The Hartree–Fock weight in carbazole, from energy moments

Carbazole, C₁₂H₉N, has the SMILES c1ccc2c(c1)[nH]c1ccccc12, whose order numbers its heavy atoms. It is held planar, with these (y, z) in Å and their images under y → −y: C1 (−3.43, 0.25), C2 (−3.05, −1.11), C3 (−1.70, −1.47), C4 (−0.72, −0.46), C5 (−1.13, 0.90), C6 (−2.48, 1.27), N7 (0, 1.70). Hydrogens lie on the outer bisectors, with C–H = 1.09 Å and N–H = 1.01 Å. Ĥ is the Coulomb Hamiltonian of 14 π electrons (74 more are frozen) in 10 orbitals: π₁² π₂² π₃² π₄² π₅² π₆² π₇² of Hartree–Fock (RHF) in 6-31G, and the lowest 3 of the 6 virtual π combinations closest to the STO-3G space. Its rounded integrals define a finite-basis problem, not the continuum one. Energies are in mEh, with totals counted from E(RHF) = −513.945 Eh. The Fock levels are π₁ −593 (34% on N7), π₂ −486, π₃ −459 (30% on N7), π₄ −380 (17% each on C13 and C4), π₅ −340 (14% each on C12 and C3), π₆ −281, π₇ −281, π₈ 181 (16% each on C1 and C10), π₉ 225 (15% each on C5 and C8) and π₁₀ 267 (16% each on C5 and C8). Percentages are uncertified weights of orbitals on atoms and, below, of vectors in excitations i → a of the RHF determinant (only the largest are listed).

ψ is the lowest of 2510 ¹A₁ states (in C₂v), with energy E₀. Bound w = |⟨Φ|ψ⟩|², for the RHF determinant Φ, from its Lanczos coefficients a_k (diagonal) and b_k, which encode its energy moments, and a sharp floor under the second level. Bounds are rounded outwards. Widths are taken from the printed bounds; other table entries, intermediate steps and diagnostics use unrounded values.

As exceptions, (V/D)², the share of the variance and the share of the slack come from the printed numbers.

The second ¹A₁ level (60% π₆ → π₈), rounded down, is β = 213. A verified Cholesky factorization of Ĥ − β plus a rank-one term proves that only ψ lies below it (this step needs the whole matrix, and is not timed below). So w is Φ's whole weight below 213. These are the heaviest excitations in ψ, each with the norm V and mean energy D of its part of ĤΦ, and the first-order weight (V/D)² (all uncertified):
excitation | coupling V | energy D | (V/D)² | weight in ψ
π₅ π₆ → π₉ π₁₀ | 63 | 919 | 0.0047 | 0.0082
π₆ π₇ → π₈ π₉ | 57 | 680 | 0.0070 | 0.0068
π₅ π₇ → π₈ π₁₀ | 44 | 744 | 0.0035 | 0.0042
π₇² → π₈² | 39 | 564 | 0.0048 | 0.0032
π₅² → π₉² | 43 | 773 | 0.0031 | 0.0032

Their V² make up 29% of the variance, b₁² = 206.40². With a₁ = 0, Cantelli's inequality gives w ≥ 213²/(213² + 206.40²) ≈ 0.515. Next, a₂ = 901.61, so the Ritz values are 450.805 ∓ √(450.805² + 206.40²) = −45.00 and 946.61. As E₀ is below the first, averaging (Ĥ − 946.61)² in Φ gives w ≤ (206.40² + 946.61²)/991.61² ≈ 0.955 (Gauss). For the other side, the pivots of the Lanczos matrix minus β start from d₁ = −213, with d₂ = 901.61 − 213 + 206.40²/213 = 888.6. Closing the chain with a* = β + b₂²/d₂ = 213 + 365.60²/888.6 = 363.4 makes β an eigenvalue, with the levels −65.1, 213 and 1117.1 (Gauss–Radau) and the lowest eigenvector (1, −0.3152, 0.2690). No spectrum with these moments has less weight below β (Chebyshev–Markov–Stieltjes), so w ≥ 1/(1 + 0.3152² + 0.2690²) ≈ 0.853.

Repeating this for 8 steps (30 ms to find a_k and b_k), the lowest levels also enclose E₀ (Lehmann, Ritz). The last column uses the uncertified w = 0.93702:
k | a_k | b_k | d_k | a* | E₀ ≥ | E₀ ≤ | w ≥ | w ≤ | width/(1 − w)
1 | 0 | 206 | −213 | 13 | −200.1 | 0 | 0.515 | 1 | 7.7
2 | 902 | 366 | 889 | 363 | −65.1 | −45.0 | 0.853 | 0.955 | 1.6
3 | 1398 | 597 | 1035 | 558 | −53.3 | −49.6 | 0.917 | 0.943 | 0.41
4 | 1695 | 748 | 1137 | 705 | −51.28 | −50.43 | 0.9316 | 0.9386 | 0.11
5 | 2121 | 900 | 1417 | 785 | −50.83 | −50.61 | 0.9355 | 0.9376 | 0.033
6 | 2159 | 989 | 1374 | 924 | −50.721 | −50.660 | 0.93654 | 0.93722 | 0.011
7 | 2226 | 889 | 1301 | 820 | −50.692 | −50.675 | 0.93687 | 0.93709 | 0.0035
8 | 2022 | 877 | 1202 | 853 | −50.6840 | −50.6792 | 0.936976 | 0.937042 | 0.0010

At k = 3, 77% of the slack is in the lower bound, whose spectrum puts 0.037 at 213. The true second level has 8.1×10⁻⁵, and the heaviest excited levels have 0.0048 at 461 (25% π₁ → π₈), 0.0034 at 563 (16% π₆² → π₉²) and 0.0027 at 697 (18% π₃ π₇ → π₈ π₉), uncertified. Lowering β to 81 or 2 would leave w ≥ 0.867 or 0.639. Knowing E₀ = −50.68 would give Eckart's w ≥ 213/263.68 ≈ 0.807, and Gordon's w ≤ 1/(1 + (50.68/206.40)²) ≈ 0.944, and then [0.923, 0.939] at k = 2, [0.9345, 0.9373] at k = 3 and [0.93647, 0.93710] at k = 4.